Electron capture from He⁺ (n = 2) into Sc²⁰⁺ (n = 15)

An electron in ℝ³ has H = −½Δ − 21/r_A − 2/r_B in atomic units, with A and B fixed R apart. In ξ = (r_A+r_B)/R and η = (r_B−r_A)/R, the level 16uσ of ScHe²²⁺ has axial angular momentum m = 0, no node in ξ and 15 nodes in η, and 17vσ has one more in η (the names are those of the united atom). How close do their energies E come for 30 ≤ R ≤ 50?

Bounds are rounded outwards (lower ones down, upper ones up). Percentages and the tables' bounds on the gap come from the printed numbers.

A's n = 15 parabolic state with n₁ = 0, n₂ = 14 has E ≈ −49/50 − 2/R − 30/R² − 3400/(7R³), and B's n = 2 state with n₂ = 1 has E ≈ −1/2 − 21/R − 63/(2R²) − 63/(2R³). To order 1/R these uncertified curves meet at 19/(12/25) = 39.6, and with all their terms at 39.0. Their combinations have 14 + 1 = 15 or 16 nodes in η.

With E = −2p²/R², 2r_Ar_B(H−E) is the sum of X = −∂(ξ²−1)∂ + p²(ξ²−1) − 23Rξ on ξ > 1 and Y = −∂(1−η²)∂ + p²(1−η²) − 19Rη on |η| < 1. Both levels use X's lowest eigenvalue α, with Y's 16th or 17th β. Those never coincide, so 16uσ and 17vσ can't cross. As α + β grows with p and vanishes at a level, the level is above a trial energy exactly when α + β > 0 there. On Laguerre and Legendre series, X and Y are diagonal plus a sum of squares. Dropping the squares beyond a cut gives exact floors under α and β, and zeroing the coefficients beyond it gives ceilings.
At R = 38.5375 and p = 28.162, 16uσ has α ≤ −847.380 and β ≤ 847.374, so α + β ≤ −0.006, and 17vσ has α ≥ −847.381 and β ≥ 847.385, so α + β ≥ 0.004. In Y, 793.1(1−η²) − 732.2η crests at η = −0.46 with the value 962.1, 114.7 above 16uσ's β ≈ 847.4, so the electron has to tunnel from B to A.

At 38.5375, cuts at N Laguerre and L Legendre terms give:
N | L | 16uσ | 17vσ | apart by at least | time
3 | 38 | [−1.41, −1.06] | [−1.23, −1.03] | overlap | 30 ms
3 | 41 | [−1.087, −1.068] | [−1.079, −1.061] | overlap | 30 ms
4 | 45 | [−1.06844, −1.06805] | [−1.06808, −1.06792] | overlap | 30 ms
4 | 49 | [−1.068091, −1.068068] | [−1.068045, −1.068027] | 0.000023 | 40 ms
5 | 49 | [−1.0680702, −1.0680690] | [−1.0680294, −1.0680282] | 0.0000396 | 40 ms
5 | 53 | [−1.0680695, −1.0680692] | [−1.0680286, −1.0680284] | 0.0000406 | 50 ms

From 30 to 50 the two trade places. The last column has each one's probability (uncertified) of being on B's side of the crest in Y's potential.
R | 16uσ | 17vσ | gap ≤ | on B
30 | [−1.25, −1.24] | [−1.14, −1.13] | 0.12 | 0.98, 0.05
38.53 | [−1.068171, −1.068170] | [−1.068074, −1.068073] | 9.8×10⁻⁵ | 0.95, 0.05
38.535 | [−1.068099, −1.068098] | [−1.068048, −1.068047] | 5.2×10⁻⁵ | 0.80, 0.20
38.5375 | [−1.06806922, −1.06806921] | [−1.06802842, −1.06802841] | 4.09×10⁻⁵ | 0.52, 0.48
38.54 | [−1.068049, −1.068048] | [−1.068001, −1.068000] | 4.9×10⁻⁵ | 0.23, 0.77
38.55 | [−1.06801, −1.06800] | [−1.06786, −1.06785] | 0.00016 | 0.02, 0.98
50 | [−1.04, −1.03] | [−0.94, −0.93] | 0.11 | <0.01, >0.99

A table says nothing between its rows, but the product RE falls as R grows, by the virial theorem. So on a stretch [x, y] the gap is at least (y × 17vσ's floor at y − x × 16uσ's ceiling at x)/y. For instance,
on [45.7, 50], (45.7×1.04 − 50×0.94)/50 ≥ 0.0105;
on [43, 45.7], (43×1.053 − 45.7×0.976)/45.7 ≥ 0.0147;
on [41.3, 43], (41.3×1.058 − 43×1.007)/43 ≥ 0.00917;
on [38.53774, 38.53843], (38.53774×1.068066 − 38.53843×1.068019)/38.53843 ≥ 2.78×10⁻⁵;
on [38.53705, 38.53774], (38.53705×1.068073 − 38.53774×1.068027)/38.53774 ≥ 2.68×10⁻⁵;
on [38.53629, 38.53705], (38.53629×1.068082 − 38.53705×1.068033)/38.53705 ≥ 2.79×10⁻⁵;
on [31.1, 34.2], (31.1×1.212 − 34.2×1.091)/34.2 ≥ 0.0111;
on [30, 31.1], (30×1.24 − 31.1×1.118)/31.1 ≥ 0.0781.
42 stretches prove a gap of at least 2.50×10⁻⁵, 58 stretches (2.3 s) prove 3.70×10⁻⁵, and 95 stretches (4.3 s) prove 4.00×10⁻⁵. So the least gap is in [4.00×10⁻⁵, 4.09×10⁻⁵], which fixes it to 2.3%; its top end is 0.0082% of He⁺'s n = 2 binding energy.

The slopes of the two series differ by 19/R² + 3/R³ − 1363/R⁴ = 0.0123 at R = 38.5. With that, Landau–Zener theory (no bound) gives even odds of capture in one passage at the radial speed π(4.09×10⁻⁵)²/(2 ln 2 × 0.0123) = 3.1×10⁻⁷.